The Hartree–Fock weight in HPF⁺, from energy moments

HPF⁺ lies in the yz plane, with z pointing from P to F and H on the +y side. It has P–H = 1.45 Å, P–F = 1.55 Å and ∠HPF = 97°. Ĥ is the Coulomb Hamiltonian of 12 electrons (12 more are frozen) in 9 orbitals: 6a′² 7a′² 8a′² 2a″² 9a′² 10a′² of Hartree–Fock (RHF) in cc-pVDZ, and the 3 virtual combinations closest to the STO-3G space. Its rounded integrals define a finite-basis problem, not the continuum one. Energies are in mEh, with totals counted from E(RHF) = −440.408 Eh. The Fock levels are 6a′ −1938 (87% on F), 7a′ −1167 (48% on P), 8a′ −1010 (80% on F), 2a″ −974 (92% on F), 9a′ −948 (51% on F), 10a′ −742 (67% on P), 3a″ −250 (92% on P), 11a′ 29 (73% on P) and 12a′ 120 (52% on P). Percentages are uncertified weights of orbitals on atoms and, below, of vectors in excitations i → a of the RHF determinant (only the largest are listed).

ψ is the lowest of 1316 ¹A′ states (in Cs), with energy E₀. Bound w = |⟨Φ|ψ⟩|², for the RHF determinant Φ, from its Lanczos coefficients a_k (diagonal) and b_k, which encode its energy moments, and a sharp floor under the second level. Bounds are rounded outwards. Widths are taken from the printed bounds; other table entries, intermediate steps and diagnostics use unrounded values.

As exceptions, (V/D)², the share of the variance and the share of the slack come from the printed numbers.

The second ¹A′ level (58% 2a″ → 3a″), rounded down, is β = 285. A verified Cholesky factorization of Ĥ − β plus a rank-one term proves that only ψ lies below it (this step needs the whole matrix, and is not timed below). So w is Φ's whole weight below 285. These are the heaviest excitations in ψ, each with the norm V and mean energy D of its part of ĤΦ, and the first-order weight (V/D)² (all uncertified):
excitation | coupling V | energy D | (V/D)² | weight in ψ
10a′² → 3a″² | 37 | 370 | 0.010 | 0.0052
2a″ → 3a″ | 0 | – | 0 | 0.0045
2a″ 9a′ → 3a″ 11a′ | 74 | 1293 | 0.0033 | 0.0037
10a′² → 12a′² | 67 | 1186 | 0.0032 | 0.0032
7a′ 10a′ → 3a″² | 42 | 804 | 0.0027 | 0.0028

Their V² make up 15% of the variance, b₁² = 298.64². With a₁ = 0, Cantelli's inequality gives w ≥ 285²/(285² + 298.64²) ≈ 0.476. Next, a₂ = 1758.56, so the Ritz values are 879.28 ∓ √(879.28² + 298.64²) = −49.33 and 1807.89. As E₀ is below the first, averaging (Ĥ − 1807.89)² in Φ gives w ≤ (298.64² + 1807.89²)/1857.22² ≈ 0.974 (Gauss). For the other side, the pivots of the Lanczos matrix minus β start from d₁ = −285, with d₂ = 1758.56 − 285 + 298.64²/285 = 1786.5. Closing the chain with a* = β + b₂²/d₂ = 285 + 952.27²/1786.5 = 792.6 makes β an eigenvalue, with the levels −104.6, 285 and 2370.8 (Gauss–Radau) and the lowest eigenvector (1, −0.3503, 0.3718). No spectrum with these moments has less weight below β (Chebyshev–Markov–Stieltjes), so w ≥ 1/(1 + 0.3503² + 0.3718²) ≈ 0.793.

Repeating this for 10 steps (7 ms to find a_k and b_k), the lowest levels also enclose E₀ (Lehmann, Ritz). The last column uses the uncertified w = 0.94280:
k | a_k | b_k | d_k | a* | E₀ ≥ | E₀ ≤ | w ≥ | w ≤ | width/(1 − w)
1 | 0 | 299 | −285 | −28 | −313.0 | 0 | 0.476 | 1 | 9.2
2 | 1759 | 952 | 1786 | 793 | −104.7 | −49.3 | 0.793 | 0.974 | 3.2
3 | 3039 | 1592 | 2247 | 1413 | −74.9 | −58.5 | 0.889 | 0.960 | 1.2
4 | 4388 | 2390 | 2976 | 2205 | −67.5 | −61.0 | 0.921 | 0.954 | 0.58
5 | 5449 | 3031 | 3245 | 3116 | −65.2 | −62.0 | 0.932 | 0.951 | 0.33
6 | 6650 | 3423 | 3534 | 3600 | −64.3 | −62.6 | 0.937 | 0.949 | 0.21
7 | 6792 | 3096 | 3191 | 3288 | −63.87 | −63.04 | 0.9402 | 0.9464 | 0.11
8 | 6712 | 3539 | 3423 | 3944 | −63.69 | −63.24 | 0.9415 | 0.9453 | 0.066
9 | 6745 | 3158 | 2801 | 3845 | −63.62 | −63.37 | 0.9421 | 0.9443 | 0.038
10 | 6473 | 2886 | 2628 | 3454 | −63.58 | −63.45 | 0.9424 | 0.9437 | 0.023

At k = 3, 76% of the slack is in the lower bound, whose spectrum puts 0.087 at 285. The true second level has 0.0015, and the heaviest excited levels have 0.0081 at 295 (60% 10a′² → 3a″²), 0.0050 at 804 (26% 7a′ 10a′ → 3a″²) and 0.0039 at 1055 (39% 10a′² → 12a′²), uncertified. Lowering β to 111 or 6 would leave w ≥ 0.747 or 0.328. Knowing E₀ = −63.54 would give Eckart's w ≥ 285/348.54 ≈ 0.817, and Gordon's w ≤ 1/(1 + (63.54/298.64)²) ≈ 0.957, and then [0.920, 0.949] at k = 2, [0.9365, 0.9461] at k = 3 and [0.9404, 0.9447] at k = 4.

Varying P–F, with new orbitals each time:
P–F | b₁ | a₂ | b₂ | β | w ≥ (Cantelli) | w at k = 2 | w later | heaviest excitation
1.30 Å | 300 | 2150 | 1170 | 342 | 0.565 | [0.835, 0.982] | [0.9556, 0.9596] at k = 7 | 0.57% 10a′² → 11a′²
1.55 Å | 299 | 1759 | 952 | 285 | 0.476 | [0.793, 0.974] | [0.9415, 0.9453] at k = 8 | 0.52% 10a′² → 3a″²
1.80 Å | 293 | 1430 | 804 | 146 | 0.199 | [0.597, 0.963] | [0.9147, 0.9180] at k = 11 | 1.2% 2a″ → 3a″
2.10 Å | 288 | 1155 | 714 | 24 | 0.006 | [0.200, 0.948] | [0.8562, 0.8599] at k = 15 | 2.6% 2a″ → 3a″
2.50 Å | 294 | 939 | 715 | −80 | none | [0, 0.924] | [0.7600, 0.7655] at k = 20 | 13% 10a′² → 11a′²

So w falls at each step from 1.30 Å to 2.50 Å.